A lower bound worked in full for nitromethane (CH₃NO₂) with C–N at 2.5 Å, (4e, 4o)

The model geometry is Cs, with these bond lengths in Å: C–N 1.49; each N–O 1.21; C–H1, C–H3 1.09; C–H2 1.09. Angles: O1–N–C 117°, H2–C–N 107°, H1–C–N 108°. Dihedrals: H2–C–N–O1 −89°, H1–C–N–O1 30°, H3–C–N–O1 152°. From there C–N is set to 2.5 Å, the pieces moving rigidly. H is the Coulomb Hamiltonian of 4 electrons in the 4 natural orbitals of a ¹A′ CASSCF/cc-pVDZ solution, with 14 inner orbitals (9 a′, 5 a″) kept full.

Orbitals (Cs labels; main atomic weights):
1 (a″): nonbonding; O 2p 99%
2 (a′): σ(C–N); C 2p 39%, N 2p 28%, O 2p 19%
3 (a′): σ*(C–N); C 2p 49%, N 2p 20%, O 2p 15%
4 (a′): π*(N–O); O 2p 51%, N 2p 44%

With E_pq = Σ_σ a†_pσ a_qσ, and leaving out the constant energy of the nuclei and inner orbitals, H = Σ h_pq E_pq + ½ Σ (pq|rs)(E_pq E_rs − δ_qr E_ps). The integrals below, rounded to whole millihartrees (mEh), define this finite model, whose lower bounds say nothing about the continuum. Those not related to them by permutation symmetry are zero.
h₁₁ = −1579, h₂₂ = −1422, h₃₃ = −1233, h₄₄ = −1318, h₂₃ = 274, h₂₄ = 3, h₃₄ = 2
(11|11) = 514, (22|22) = 422, (33|33) = 447, (44|44) = 525, (11|22) = 304, (11|33) = 279, (11|44) = 490, (22|33) = 424, (22|44) = 354, (33|44) = 331
(12|12) = 5, (13|13) = 3, (14|14) = 179, (23|23) = 170, (24|24) = 14, (34|34) = 12
(11|23) = −111, (11|24) = −1, (11|34) = −2, (12|13) = −4, (13|14) = −2, (22|23) = −25, (22|24) = −1, (22|34) = 1, (23|24) = 1, (23|33) = 10, (23|34) = 1, (23|44) = −137, (24|34) = −12, (24|44) = −1, (33|34) = 1, (34|44) = −1

Enclose its lowest singlet energy E by a trial state and a certificate short enough to check.

Energy bounds are rounded outwards (lower ones down, upper ones up), and floors on eigenvalues and the certificate's constant are rounded down. Gaps come from the printed energies.

The determinant Φ with occupations |2200⟩ has E₀ = 2h₁₁ + 2h₂₂ + (11|11) + (22|22) + 4(11|22) − 2(12|12) = −3860. These orthogonal functions have its spin:
E₃₂²Φ/2, with coupling to Φ (23|23) = 170, lies −2h₂₂ + 2h₃₃ − (22|22) + (33|33) − 4(11|22) + 4(11|33) + 2(12|12) − 2(13|13) = 307 above it
E₄₁²Φ/2, with coupling to Φ (14|14) = 179, lies −2h₁₁ + 2h₄₄ − (11|11) + (44|44) − 4(11|22) + 4(22|44) + 2(12|12) − 2(24|24) = 715 above it
E₃₁²E₄₂²Φ/4, with coupling to Φ 0
On Φ and these, H − E₀ has the lower triangle [0; 170, 307; 179, 0, 715; 0, 179, 170, 1030]. The coefficients 1, −0.44, −0.24, 0.1 give E ≤ −3860 − 148.5128/1.2612 ≤ −3977.75. Full CI, which is numerically exact, gives E ≤ −3977.906, so the correlation energy E₀ − E is 117.906 mEh.

On 4 electrons, H is a sum over pairs of K = (h + h′)/3 + v, where h and h′ act on the pair's two electrons and v is their repulsion. A singlet has on average 3 singlet and 3 triplet pairs. Each costs at least K's lowest eigenvalue for its spin (the D condition). The normalized pair 11 has 2×(−1579)/3 + 514 = −538.7, and 12 has (−1579 − 1422)/3 + 304 ± 5. Here are K's blocks, as rounded lower triangles, each with a floor on its eigenvalues that was proved by exact elimination.
Singlet 11, 22, 23, 24, 33, 34, 44: [−538.7; 5.0, −526.0; −5.7, 93.8, −291.0; 0, 0, 2.7, −545.3; 3.0, 170.0, 143.3, 1.4, −375.0; −2.8, 1.4, 2.0, −57.7, 2.4, −507.3; 179.0, 14.0, −17.0, 0, 12.0, −0.5, −353.7] ≥ −648.0
Singlet 12, 13, 14: [−691.3; −23.7, −655.3; 0, −3.3, −296.7] ≥ −703.1
Triplet 12, 13, 14: [−701.3; −15.7, −661.3; 0, 0.7, −654.7] ≥ −706.8
Triplet 23, 24, 34: [−631.0; 0.7, −573.3; 0, −33.7, −531.3] ≥ −631.1
So E ≥ −3×703.1 − 3×706.8 = −4229.7, a gap of 214% of the correlation energy.

Holes give the Q condition. The full shell has the Fock elements F₁₁ = −1579 + 514 + 2×304 − 5 + 2×279 − 3 + 2×490 − 179 = 894, F₂₂ = −1422 + 422 + 2×304 − 5 + 2×424 − 170 + 2×354 − 14 = 975, F₃₃ = −1233 + 447 + 2×279 − 3 + 2×424 − 170 + 2×331 − 12 = 1097, F₄₄ = −1318 + 525 + 2×490 − 179 + 2×354 − 14 + 2×331 − 12 = 1352, F₂₃ = −221, F₂₄ = −2 and F₃₄ = 1, and the energy tr(h + F) = −1234. Its 4 holes have −F for h and the same repulsion, and form 3 singlet and 3 triplet pairs.
Singlet 11, 22, 23, 24, 33, 34, 44: [−82.0; 5.0, −228.0; −5.7, 68.8, −96.7; 0, −0.5, 1.7, −407.7; 3.0, 170.0, 118.3, 1.4, −284.3; −2.8, 1.4, 1.7, −75.3, 0.9, −473.3; 179.0, 14.0, −17.0, −0.5, 12.0, −1.9, −376.3] ≥ −522.8
Singlet 12, 13, 14: [−314.0; −41.3, −381.7; −0.3, −4.3, −79.7] ≥ −401.3
Triplet 12, 13, 14: [−324.0; −33.3, −387.7; −0.3, −0.3, −437.7] ≥ −437.8
Triplet 23, 24, 34: [−436.7; −0.3, −435.7; 0.3, −51.3, −497.3] ≥ −526.4
So E ≥ −1234 − 3×522.8 − 3×526.4 = −4381.6, a gap of 342%.

Subtracting squares first does better. Let γ_pq = ⟨E_pq⟩ and Γ_pq,rs = Σ_στ ⟨a†_pσ a†_qτ a_sτ a_rσ⟩ = Γ_qp,sr = Γ_rs,pq in a real state, so that ⟨H⟩ = Σ h_pq γ_pq + ½ Σ (pr|qs) Γ_pq,rs. ‖B‖² is ⟨B†B⟩ summed over any spin components, P†_pq = a†_p↑a†_q↓ + a†_q↑a†_p↓ (one term if p = q), and σ_pq = a†_p σ a_q with Pauli's matrices.
s₁ = ‖P†₁₁ + 0.25P†₄₄ + 0.01P†₂₂‖² = 1.0626 − γ₁₁ − 0.0001γ₂₂ − 0.0625γ₄₄ + 0.5Γ₁₁,₁₁ + 0.00005Γ₂₂,₂₂ + 0.03125Γ₄₄,₄₄ + 0.01Γ₁₁,₂₂ + 0.25Γ₁₁,₄₄ + 0.0025Γ₂₂,₄₄
s₂ = ‖σ₄₄‖² = 3γ₄₄ − 3Γ₄₄,₄₄
s₃ = ‖P†₂₂ + 0.57P†₂₃ + 0.43P†₃₃‖² = 1.8347 − 1.3249γ₂₂ − 0.5098γ₃₃ − 1.6302γ₂₃ + 0.5Γ₂₂,₂₂ + 0.3249Γ₂₃,₂₃ + 0.3249Γ₂₃,₃₂ + 0.09245Γ₃₃,₃₃ + 1.14Γ₂₂,₂₃ + 0.43Γ₂₂,₃₃ + 0.4902Γ₂₃,₃₃
s₄ = ‖P†₁₄ − 0.03P†₁₃‖² = 2.0018 − 1.0009γ₁₁ − 0.0009γ₃₃ − γ₄₄ + 0.06γ₃₄ + 0.0009Γ₁₃,₁₃ + 0.0009Γ₁₃,₃₁ + Γ₁₄,₁₄ + Γ₁₄,₄₁ − 0.06Γ₁₃,₁₄ − 0.06Γ₁₃,₄₁
s₅ = ‖E₂₃ + 0.44E₃₂ − 0.16E₄₄‖² = 0.1936γ₂₂ + γ₃₃ + 0.0256γ₄₄ + 1.1936Γ₂₃,₃₂ + 0.0256Γ₄₄,₄₄ + 0.88Γ₂₂,₃₃ − 0.4608Γ₂₄,₃₄
s₆ = ‖P†₁₂ − 0.78P†₁₃ − 0.02P†₁₄‖² = 3.2176 − 1.6088γ₁₁ − γ₂₂ − 0.6084γ₃₃ − 0.0004γ₄₄ + 1.56γ₂₃ + 0.04γ₂₄ − 0.0312γ₃₄ + Γ₁₂,₁₂ + Γ₁₂,₂₁ + 0.6084Γ₁₃,₁₃ + 0.6084Γ₁₃,₃₁ + 0.0004Γ₁₄,₁₄ + 0.0004Γ₁₄,₄₁ − 1.56Γ₁₂,₁₃ − 0.04Γ₁₂,₁₄ − 1.56Γ₁₂,₃₁ − 0.04Γ₁₂,₄₁ + 0.0312Γ₁₃,₁₄ + 0.0312Γ₁₃,₄₁

In ⟨H⟩ − 209.9s₁ − 57.2s₂ − 63s₃ − 94.1s₄ − 82s₅ − 5.1s₆, these coefficients change:
constant: −1.0626×209.9 − 1.8347×63 − 2.0018×94.1 − 3.2176×5.1 ≥ −543.41
γ₁₁: −1579 + 209.9 + 1.0009×94.1 + 1.6088×5.1 ≈ −1266.71
γ₂₂: −1422 + 0.0001×209.9 + 1.3249×63 − 0.1936×82 + 5.1 ≈ −1349.29
γ₃₃: −1233 + 0.5098×63 + 0.0009×94.1 − 82 + 0.6084×5.1 ≈ −1279.7
γ₄₄: −1318 + 0.0625×209.9 − 3×57.2 + 94.1 − 0.0256×82 + 0.0004×5.1 ≈ −1384.48
γ₂₃: 548 + 1.6302×63 − 1.56×5.1 ≈ 642.75
γ₂₄: 6 − 0.04×5.1 ≈ 5.8
γ₃₄: 4 − 0.06×94.1 + 0.0312×5.1 ≈ −1.49
Γ₁₁,₁₁: 257 − 0.5×209.9 = 152.05
Γ₁₂,₁₂: 304 − 5.1 = 298.9
Γ₁₂,₂₁: 5 − 5.1 = −0.1
Γ₁₃,₁₃: 279 − 0.0009×94.1 − 0.6084×5.1 ≈ 275.81
Γ₁₃,₃₁: 3 − 0.0009×94.1 − 0.6084×5.1 ≈ −0.19
Γ₁₄,₁₄: 490 − 94.1 − 0.0004×5.1 ≈ 395.9
Γ₁₄,₄₁: 179 − 94.1 − 0.0004×5.1 ≈ 84.9
Γ₂₂,₂₂: 211 − 0.00005×209.9 − 0.5×63 ≈ 179.49
Γ₂₃,₂₃: 424 − 0.3249×63 ≈ 403.53
Γ₂₃,₃₂: 170 − 0.3249×63 − 1.1936×82 ≈ 51.66
Γ₃₃,₃₃: 223.5 − 0.09245×63 ≈ 217.68
Γ₄₄,₄₄: 262.5 − 0.03125×209.9 + 3×57.2 − 0.0256×82 ≈ 425.44
Γ₁₁,₂₂: 5 − 0.01×209.9 ≈ 2.9
Γ₁₁,₄₄: 179 − 0.25×209.9 ≈ 126.53
Γ₁₂,₁₃: −222 + 1.56×5.1 ≈ −214.04
Γ₁₂,₁₄: −2 + 0.04×5.1 ≈ −1.8
Γ₁₂,₃₁: −8 + 1.56×5.1 ≈ −0.04
Γ₁₂,₄₁: 0.04×5.1 ≈ 0.2
Γ₁₃,₁₄: −4 + 0.06×94.1 − 0.0312×5.1 ≈ 1.49
Γ₁₃,₄₁: −4 + 0.06×94.1 − 0.0312×5.1 ≈ 1.49
Γ₂₂,₂₃: −50 − 1.14×63 = −121.82
Γ₂₂,₃₃: 170 − 0.43×63 − 0.88×82 = 70.75
Γ₂₂,₄₄: 14 − 0.0025×209.9 ≈ 13.48
Γ₂₃,₃₃: 20 − 0.4902×63 ≈ −10.88
Γ₂₄,₃₄: −274 + 0.4608×82 ≈ −236.21
Sharing each, unrounded, among its equal moments gives new integrals, and a new K.
Singlet 11, 22, 23, 24, 33, 34, 44: [−540.37; 2.90, −540.54; −5.66, 65.36, −421.14; 0, −0.05, 1.75, −543.25; 3.00, 70.75, 143.80, 1.41, −417.78; −2.83, 1.41, 1.97, −22.98, 1.06, −545.06; 126.53, 13.48, −16.97, −0.05, 12.00, −1.76, −72.10] ≥ −573.28
Singlet 12, 13, 14: [−573.20; 0.08, −573.18; 0.17, 1.24, −402.93] ≥ −573.28
Triplet 12, 13, 14: [−573.00; 0.12, −572.80; −0.03, −0.25, −572.73] ≥ −573.09
Triplet 23, 24, 34: [−524.45; −0.25, −571.25; 0.03, 1.02, −569.06] ≥ −571.66
So E ≥ −543.41 − 3×573.28 − 3×573.09 = −3982.52, a gap of 3.9%, and with the short trial state −3982.52 ≤ E ≤ −3977.75.

What each square buys, with the weights optimized afresh each time:
square | E ≥ with those up to it | E ≥ with all but it
s₁ | −4095.1 | −4116.7
s₂ | −4048.7 | −4013.5
s₃ | −4039.6 | −4038.4
s₄ | −4020.1 | −4036.8
s₅ | −3990.5 | −4016.5
s₆ | −3982.1 | −3990.5

A semidefinite program over all squares of aa, a†a† and a†a (DQG) certifies −3978.324 (a gap of 0.35%, in 0.05 s). Adding T1 and T2′, the sums of two squares of cubic operators whose three-electron terms cancel, gives −3977.908 (within 0.002 mEh).